Barta's bound for the Heisenberg model on an open chain of 11

For 11 spins 1/2, H = Σ Sᵢ·Sⱼ over 10 bonds: 1–2, 2–3, 3–4, 4–5, 5–6, 6–7, 7–8, 8–9, 9–10, 10–11. Bound the lowest energy E with total Sᶻ = 1/2, and the step from E to the lowest energy with Sᶻ = 3/2.

Bounds are rounded outwards (lower ones down, upper ones up) unless marked “about”. Errors and the step's range come from the printed bounds.

Rotating the sublattice {2,4,6,8,10} by π about z (Marshall) makes every exchange element −1/2, so E ≥ min Hψ/ψ for any ψ > 0 on the 462 configurations with 5 spins down. By Lieb–Mattis the ground state has spin (6 − 5)/2 = 1/2, so E is its energy. If a counts antiparallel bonds, ψ = 1 has Hψ/ψ = 2.5 − a. As a is at most 10 and averages 10×2×5×6/(11×10) = 60/11, −7.5 ≤ E ≤ −2.954.

Take ψ = tᵃ with t = 1.43. Exchanging an antiparallel bond's spins adds −½t^(the change in a) to the diagonal energy. The worst configuration at each a:
a | configurations | down spins of the worst | Hψ/ψ
10 | 1 | {2,4,6,8,10} | −2.5 − ½(2t⁻¹ + 8t⁻²) ≥ −5.156
9 | 10 | {1,4,6,8,10} | −2 − ½(t + 1 + t⁻¹ + 6t⁻²) ≥ −5.032
8 | 30 | {2,3,6,8,10} | −1.5 − ½(t² + t + 1 + t⁻¹ + 4t⁻²) ≥ −5.066
7 | 80 | {1,4,5,8,10} | −1 − ½(2t² + t + 1 + t⁻¹ + 2t⁻²) ≥ −5.099
6 | 100 | {2,3,6,7,10} | −0.5 − ½(3t² + t + 1 + t⁻¹) ≥ −5.133
5 | 120 | {1,4,5,8,9} | −½(4t² + t) ≥ −4.805
4 | 70 | {3,4,5,8,9} | 0.5 − ½(4t²) ≥ −3.590
3 | 40 | {1,2,3,6,7} | 1 − ½(3t²) ≥ −2.068
2 | 9 | {3…7} | 1.5 − ½(2t²) ≥ −0.545
1 | 2 | {1…5} | 2 − ½(t²) ≥ 0.977
So E ≥ −5.156. Raising t worsens the row a = 6, and lowering it a = 10. Numerically, those values of a hold 8.4% and 14% of the true state's weight.

For comparison, H is the sum of the stars of 2 bonds around {2,4,6,8,10}, with the minima −(2 + 2)/4, so E ≥ −5×1 = −5.

The eigenvector certifies −4.63210 ≤ E ≤ −4.63209. Barta's and Rayleigh's bounds, each optimized, with parameters counted after symmetry and errors relative to that upper end:
  tᵃ (1 parameter): −5.146 (11%) and −4.391 (5.2%)
  a factor per bond and site (10 parameters): −4.899 (5.8%) and −4.488 (3.1%)
  + pairs at distance 2 (15 parameters): −4.847 (4.6%) and −4.575 (1.2%)
  + all pairs (29 parameters, 0.1 s): −4.668 (0.78%) and −4.63161 (0.010%)
Rayleigh's best t is about 1.788, and at its unrounded value Barta's bound is about −7.3.

With 4 spins down, such functions give [−4.035, −4.01007]. So by them alone the step lies between −4.035 + 4.63161 = 0.59661 and −4.01007 + 4.668 = 0.65793. That sector's eigenvector certifies [−4.01020, −4.01019], and the two eigenvectors narrow the difference to [0.62189, 0.62191].